Proving the ground-state spin of a ligand-centred triangle of ions of spin 3/2, 1/2 and 1/2, with an extra electron as the hopping varies

The cluster has seven orbitals and 10 electrons, with model parameters in eV:
- ion A: orbitals d₁, d₂ and d₃ at ε = −6.8; U = 4, J = 0.8
- ions B and C: orbital d₁ at ε = −2; U = 4
- ligand L: orbitals x and y at ε = −6; U = 3, J = 0.6
Each atom has Σ εᵢnᵢ + U Σ nᵢ↑nᵢ↓, plus Kanamori's (U − 5J/2)nᵢnⱼ − 2J Sᵢ·Sⱼ + J(c†ᵢ↑c†ᵢ↓cⱼ↓cⱼ↑ + h.c.) for each pair of its orbitals. The hopping −t Σσ (c†ᵢσ cⱼσ + h.c.) has t = 1 for A(d₁)–L(x); t = −0.5 for B(d₁)–L(x) and C(d₁)–L(x); t = 0.87 for B(d₁)–L(y); t = −0.87 for C(d₁)–L(y).

Let H(λ) be this Hamiltonian with every hopping multiplied by λ. E(S) is the finite model's lowest energy with 10 electrons and total spin S. Which spin is lowest at each point of 1 ≤ λ ≤ 2?

Lower bounds are rounded down, intervals where the spin is proved are rounded inwards, and those that contain a crossing outwards. Percentages come from the printed intervals.

Values on a grid prove nothing in between, but each E is a minimum of functions linear in λ, and so is concave. It therefore lies above the chord through any two lower bounds, between their points, and below the straight line ⟨H(λ)⟩ of any one trial state, whose slope is that state's hopping energy per unit λ. The lower bounds below come from verified Cholesky factorizations (the numbers of multiplets are 196 for S = 0 and 35 for S = 2; 0.4 s in all), and the lines from the lowest state at each point, rounded upwards.

λ | E(0) ≥ | line above E(0) | E(2) ≥ | line above E(2) | other spins ≥
1 | −30.6862 | −28.7532 − 1.9329λ | −30.7339 | −28.9008 − 1.8329λ | −30.6903
1.25 | −31.2080 | −28.4161 − 2.2334λ | −31.2122 | −28.7323 − 1.9838λ | −31.2073
1.3 | −31.3211 | −28.3469 − 2.2877λ | −31.3120 | −28.7019 − 2.0076λ | −31.3186
1.38 | −31.5074 | −28.2359 − 2.3706λ | −31.4741 | −28.6555 − 2.0423λ | −31.5015
1.5 | −31.7989 | −28.0699 − 2.4859λ | −31.7219 | −28.5904 − 2.0876λ | −31.7866
1.7 | −32.3135 | −27.8001 − 2.6549λ | −32.1458 | −28.4932 − 2.1485λ | −32.2875
2 | −33.1419 | −27.4247 − 2.8585λ | −32.8011 | −28.3695 − 2.2157λ | −33.0911

The lines above E(0) from λ = 1.7 and 2 meet at λ ≈ 1.8438, at a height of −32.6952. The nearest rival chord, under the other spins, is at −32.6727 there and clears both ends too, so S = 0 on that whole interval. Between λ = 1.25 and 1.3, the chord under E(0) minus the line −28.7323 − 1.9838λ above E(2) goes from 0.00405 to −0.00986, which gives S = 2 from 1.25 up to 1.2645. Between λ = 1.3 and 1.25, the chord under E(2) minus the line −28.3469 − 2.2877λ above E(0) goes from 0.00891 to −0.005675, which gives S = 0 from 1.3 down to 1.270. The points were chosen one at a time, each near the middle of a long stretch that was still open. Using every interval's chords and the lines from its two ends, they decide this much:

point added | proved | share of the range left open
1 and 2 | S = 2 on (1, 1.07); S = 0 on (1.89, 2) | 82%
1.5 | S = 2 on (1, 1.12); S = 0 on (1.46, 1.59) and (1.8, 2) | 55%
1.3 | S = 2 on (1, 1.21); S = 0 on (1.29, 1.34), (1.42, 1.59) and (1.8, 2) | 37%
1.7 | S = 2 on (1, 1.21); S = 0 on (1.29, 1.34) and (1.42, 2) | 16%
1.25 | S = 2 on (1, 1.26); S = 0 on (1.27, 1.34) and (1.42, 2) | 9.0%
1.38 | S = 2 on (1, 1.2645); S = 0 on (1.2684, 2) | 0.39%

The quintet and the singlet cross somewhere in 1.2645 ≤ λ ≤ 1.2684. At λ = 1.25 their lines' slopes are −1.9838 and −2.2334, so raising λ favours the singlet.